Magnetization steps of spins 1 on a polyhedron of 14 triangles and 6 pentagons

All 18 sites have spin s = 1. H = Σ J Sᵢ·Sⱼ over 36 bonds:
J = 1 on the path 1–2–…–15, 1–12, 1–14, 2–7, 2–8, 2–14, 2–15, 3–5, 4–12, 6–8, 6–9, 6–10, 6–11, 8–15, 8–16, 10–12, 10–13, 10–17, 12–14, 14–18, 16–17, 16–18, 17–18
Bound the lowest energy E(S) of each total spin. With M the total Sᶻ, which M are provably the ground state's in H − hM?

Bounds on E(S) are rounded outwards (lower ones down, upper ones up), and the largest ε is rounded up. Gaps, steps and percentages come from the printed numbers.

The polarized state has E(18) = 36×1 = 36. A magnon Σ uᵢS⁻ᵢ lowers this by ε if εuᵢ = Σⱼ J sⱼ(uᵢ − uⱼ). Here Σⱼ J sⱼ is 3 on {1,3,4,5,7,9,11,13,15,16,17,18} and 6 on {2,6,8,10,12,14}, which leads to ε(ε − 3)²(ε² − 8ε + 9)(ε² − 11ε + 27)²(ε³ − 12ε² + 33ε − 20)(ε³ − 12ε² + 42ε − 41)² = 0. The largest ε is the top root of ε³ − 12ε² + 33ε − 20, just under 8.3244. With each spin split into 2s spins 1/2, magnons are bosons whose hard cores and SᶻSᶻ repulsion (J > 0) only raise the energy, so E(18 − k) ≥ 36 − 8.3244k, and ε is the saturation field.

For S = 6, split H − 2.5M into solvable pieces and their symmetry images, whose minima add up to a lower bound. S(A) sums the spins on the sites A, and a ⊗ b → c gives the sizes of two spins and of their sum. M′ is a piece's own M:
  0.6 S₂·S₃ − 0.5M′ is least at 1 ⊗ 1 → 0: 0.6×(−2) − 0.5×0 = −1.2; likewise S₄·S₁₂, S₅·S₆, S₈·S₁₆, S₁₀·S₁₇ and S₁₄·S₁₈
  0.3 S₂·S(1,3,7) is least at 1 ⊗ 3 → 2: 0.3×(−4) = −1.2 [6 images]
  0.2 S₂·S(1,7,15) − 0.6M′ is least at 1 ⊗ 3 → 2: 0.2×(−4) − 0.6×2 = −2 [6 images]
  0.1 S₂·S(1,3,7,8,14) is least at 1 ⊗ 5 → 4: 0.1×(−6) = −0.6 [6 images]
  0.2 S(1,2,14)² − 0.35M′ is least at spin 0: 0.2×0 − 0.35×0 = 0 [12 images]
  0.5 S(3,4,5)² − 2M′ is least at spin 1: 0.5×2 − 2×1 = −1; likewise S(16,17,18)²
Bonds in several pieces get their full J: 0.4 + 0.3 + 0.2 + 0.1 = 1 on 1–2; 2×0.4 + 0.2 = 1 on 1–14; 0.6 + 0.3 + 0.1 = 1 on 2–3; 2×0.4 + 2×0.1 = 1 on 2–8 (and bonds equivalent by symmetry). The pieces' fields total 3×0.6 + 2×0.35 = 2.5 on 1, 7, 9, 11, 13, 15; 0.6 + 0.5 + 4×0.35 = 2.5 on 2, 6, 8, 10, 12, 14; 2 + 0.5 = 2.5 on 3, 4, 5, 16, 17, 18. Subtract the squares' s(s+1) terms, 20.4. The sum is −6×1.2 − 6×1.2 − 6×2 − 6×0.6 − 2×1 − 20.4 = −52.4, so at M = S, E(S) ≥ −52.4 + 2.5S.

A moment bound minimizes ⟨H⟩ requiring only ⟨O†O⟩ ≥ 0 for spin polynomials O of a given degree, and that S² acts as S(S+1) in the moments used. From degree 2 it also uses two facts about a sector's lowest state: ⟨[H, Sᵢ·Sⱼ×Sₖ]⟩ = 0, and ⟨[O, [H, O]]⟩ ≥ 0 for O = Σ c Sᵢ·Sⱼ. At S = 6 the sizes are 21 (<0.1 s) and 1116 (3 s) moments. Certified bounds on E(S), with the pieces retuned for each S:
S | multiplets | magnons ≥ | pieces ≥ | degree 1 ≥ | degree 2 ≥ | trial ≤
17 | 17 | 27.675 | 27.000 | 0.212 | 27.429 | 27.676
16 | 153 | 19.351 | 18.000 | −5.666 | 19.539 | 19.882
15 | 951 | 11.026 | 9.000 | −10.832 | 12.322 | 12.764
14 | 4539 | 2.702 | 2.000 | −15.438 | 5.777 | 6.310
13 | 17,595 | −5.622 | −4.800 | −19.621 | −0.100 | 0.536
12 | 57,324 | −13.947 | −11.250 | −23.379 | −5.307 | −4.537
11 | 160,548 | −22.271 | −16.700 | −26.713 | −9.829 | −8.871
10 | 392,598 | −30.596 | −22.000 | −29.621 | −13.771 | −12.603
9 | 847,382 | −38.920 | −25.917 | −32.103 | −17.200 | −15.878
8 | 1,626,322 | −47.244 | −29.834 | −34.156 | −20.140 | −18.557
7 | 2,787,966 | −55.569 | −33.750 | −35.779 | −22.591 | −20.987
6 | 4,276,350 | −63.893 | −37.358 | −36.970 | −24.548 | −23.145
5 | 5,860,206 | −72.218 | −39.600 | −37.726 | −26.004 | −24.470
4 | 7,131,024 | −80.542 | −40.800 | −38.044 | −26.992 | −25.525
3 | 7,596,144 | −88.866 | −41.800 | −38.054 | −27.569 | −25.868
2 | 6,857,307 | −97.191 | −42.000 | −37.931 | −27.768 | −26.101
1 | 4,805,595 | −105.515 | −42.000 | −37.597 | −27.598 | −25.839
0 | 1,730,787 | −113.840 | −42.000 | −37.268 | −27.165 | −25.627

Relative to the spectrum's width, about 36 + 26.101 = 62.101, the worst gaps to the trial energies are 142% for magnons (at S = 0), 26% for pieces (at S = 0), 44% for degree 1 (at S = 17) and 2.8% for degree 2 (at S = 1).

M = S is lowest wherever its trial energy − hS is below the lower bound − hS′ of every other spin S′. That proves these steps below saturation:
  M = 16 between h = 19.882 − 12.322 = 7.56 and 27.675 − 19.882 = 7.793
  M = 17 between h = 27.676 − 19.539 = 8.137 and 36 − 27.676 = 8.324
The widest of these, at 8/9 of the full M, spans 2.8% of the saturation field. The table leaves M = 0, 1, 2, 3, 4, 5, 6, 7, 8, 9, 10, 11, 12, 13, 14 and 15 undecided.